Onsager's bound for 24 line charges in a quartic trap

24 classical line charges (or point vortices) move in a plane, each of charge q = 1. A pair at distance r has the energy −qq′ ln r, and the trap gives each particle ρ⁴/4 + 2ρ²/2, where ρ is its distance from the centre. Enclose the lowest energy E₀.

Bounds are rounded outwards (lower ones down, upper ones up). Gaps come from the printed bounds.

Onsager's idea is to smear each charge over a disc of radius a. By Newton's theorem that can only lower the repulsions, and it adds the self-energy q²(1/8 − ½ ln a). The result is a charged fluid, whose energy is convex in its density, so it can't lie below the fluid's equilibrium.

Averaging over the disc takes ρ² to ρ² + (1/2)a² and ρ⁴ to ρ⁴ + 2a²ρ² + (1/3)a⁴. With a = 0.38 (the best in a scan by steps of 0.01), a disc in the well W = ρ⁴/4 + 1.8556ρ²/2 thus has the true trap energy plus 0.06872477. In equilibrium Gauss's law puts the charge y = ρW′ = ρ⁴ + 1.8556ρ² within ρ, so the fluid runs from ρ = 0 to R = 2.01451, where y = 24. Its energy ∫ (−y ln ρ + W) dy is the rise of 0.1875ρ⁸ + 1.08243ρ⁶ + 1.29122ρ⁴ between them, less 288 ln R, which is −57.23756 with the unrounded edges and coefficients. Correcting 24 trap energies, and removing 24 self-energies of 0.6087920, gives E₀ ≥ −73.498. These other radii do worse:
a | coefficient of ρ²/2 | outer edge | self-energy | lower bound
0.08 | 1.9936 | 2.001 | 1.3879 | −86.54
0.18 | 1.9676 | 2.003 | 0.9824 | −77.88
0.28 | 1.9216 | 2.008 | 0.7615 | −74.47
0.48 | 1.7696 | 2.023 | 0.492 | −74.19
0.58 | 1.6636 | 2.034 | 0.3974 | −76.18
0.78 | 1.3916 | 2.062 | 0.2492 | −83.38
In every row, the inner edge is 0.

The best of 300 numerical descents gives −73.498 ≤ E₀ ≤ −72.976. Its particles lie at these ρ:
fluid | crystal | 2a | median distance to the nearest particle
0.00–2.01 | 7 at 1.00–1.01, 17 at 1.71–1.75 | 0.76 | 0.63

Overlapping discs account for 6.5% of the gap (uncertified, from unrounded values): 21 pairs within 0.76, the closest at 0.62. The rest is the smeared crystal's energy above the fluid's. Relative to Σq² = 24, the gap is 2.2%.